Quenched free energy of a disordered Widom–Rowlinson chain

Two species share an infinite chain, one particle to a site, and unlike ones may not be neighbours. A step adds a site, with weight u or v for a particle of the first or second species, or w if it is empty. Steps are independently of type A with v = 4 or B with v = 3, with probabilities 2/3 and 1/3, and u = 1 and w = 1 throughout. Bound γ = lim ⟨ln Z⟩/N = −βf per step.

Bounds are rounded outwards (lower ones down, upper ones up), as are the least and greatest ratios below. Gaps come from the printed numbers.

The state is the last site: empty, first or second species. From the old state (row) to the new (column), the transfer matrices are A = [1 1 4; 1 1 0; 1 0 4] and B = [1 1 3; 1 1 0; 1 0 3].

By Jensen, averaging Z itself bounds γ from above: (2/3)A + (1/3)B = [3 3 11; 3 3 0; 3 0 11]/3 has the characteristic polynomial 3λ³ − 17λ² + 11λ + 11 and top eigenvalue 4.7268, so γ ≤ 1.5533. Multiplying each type's matrix by some c > 0 only adds ⟨ln c⟩ to γ, but can improve this annealed bound (Morita). Annealing shifts the types' frequencies to 0.712 and 0.288, and c = (4, 5) counters that. It gives [13 13 47; 13 13 0; 13 0 47]/3, with eigenvalue 20.2675, and subtracting (2/3) ln 4 + (1/3) ln 5 leaves γ ≤ 1.5484. Such weights on runs of 2, 3 and 4 steps give 1.5483327, 1.5483327 and 1.5483327. From below, ln Z is convex in the entries' logarithms, so each entry may be replaced by its geometric mean: [1 1 3.6342; 1 1 0; 1 0 3.6342] has eigenvalue 4.6954, and γ ≥ 1.5465.

End the product of matrices with the column e = (3, 1, 3), which doesn't change γ. A step M after the k steps W multiplies Z by a weighted mean of the ratios of WMe's components to We's, whatever came earlier. So the mean logarithms of the least and greatest ratio bound γ.
k = 0: Ae = (16, 4, 15): 4 to 16/3; Be = (13, 4, 12): 4 to 13/3. So ln 4 ≤ γ ≤ (2/3) ln(16/3) + (1/3) ln(13/3), or 1.386 ≤ γ ≤ 1.605.
k = 1: AAe = (80, 20, 76): 5 to 76/15; ABe = (65, 17, 61): 65/16 to 17/4; BAe = (65, 20, 61): 5 to 61/12; BBe = (53, 17, 49): 53/13 to 17/4. So (2/3) ln 5 + (2/9) ln(65/16) + (1/9) ln(53/13) ≤ γ ≤ (4/9) ln(76/15) + (1/3) ln(17/4) + (2/9) ln(61/12), or 1.540 ≤ γ ≤ 1.565.
k = 2: AAAe = (404, 100, 384): 5 to 96/19; AABe = (326, 82, 309): 309/76 to 41/10; ABAe = (329, 85, 309): 5 to 309/61; ABBe = (266, 70, 249): 249/61 to 70/17; BAAe = (328, 100, 308): 5 to 308/61; BABe = (265, 82, 248): 248/61 to 41/10; BBAe = (268, 85, 248): 5 to 248/49; BBBe = (217, 70, 200): 200/49 to 70/17. So 1.540 ≤ γ ≤ 1.552.
k = 3: AAAAe = (2040, 504, 1940): 126/25 to 485/96; AAABe = (1644, 408, 1562): 781/192 to 102/25; AABAe = (1650, 414, 1565): 207/41 to 5.065; AABBe = (1332, 336, 1262): 4.084 to 168/41; ABAAe = (1660, 428, 1560): 428/85 to 520/103; ABABe = (1339, 347, 1257): 419/103 to 347/85; ABBAe = (1345, 353, 1260): 353/70 to 420/83; ABBBe = (1087, 287, 1017): 339/83 to 41/10; BAAAe = (1656, 504, 1556): 126/25 to 389/77; BAABe = (1335, 408, 1253): 179/44 to 102/25; BABAe = (1341, 414, 1256): 207/41 to 157/31; BABBe = (1083, 336, 1013): 4.084 to 168/41; BBAAe = (1352, 428, 1252): 428/85 to 313/62; BBABe = (1091, 347, 1009): 4.068 to 347/85; BBBAe = (1097, 353, 1012): 353/70 to 253/50; BBBBe = (887, 287, 817): 817/200 to 41/10. The unrounded ratios give 1.5465 ≤ γ ≤ 1.5495.

Gaps are relative to the plain annealed bound's excess over the last row's midpoint, 0.0050.
k | sequences | γ ≥ | γ ≤ | gap | time
3 | 16 | 1.5465 | 1.5495 | 60% | <0.01 s
4 | 32 | 1.54772 | 1.54867 | 19% | <0.01 s
5 | 64 | 1.54814 | 1.54844 | 6.0% | <0.01 s
6 | 128 | 1.548274 | 1.548366 | 1.8% | <0.01 s
7 | 256 | 1.548314 | 1.548343 | 0.58% | <0.01 s
8 | 512 | 1.5483269 | 1.5483359 | 0.18% | <0.01 s
10 | 2,048 | 1.54833206 | 1.54833294 | 0.018% | 0.01 s

The periodic chain ABA = [23 8 84; 7 4 20; 21 6 80] grows at 1.5481 per step, below γ. Long pure stretches, with eigenvalues 5.0514 and 4.0861, give 1.5490, above γ.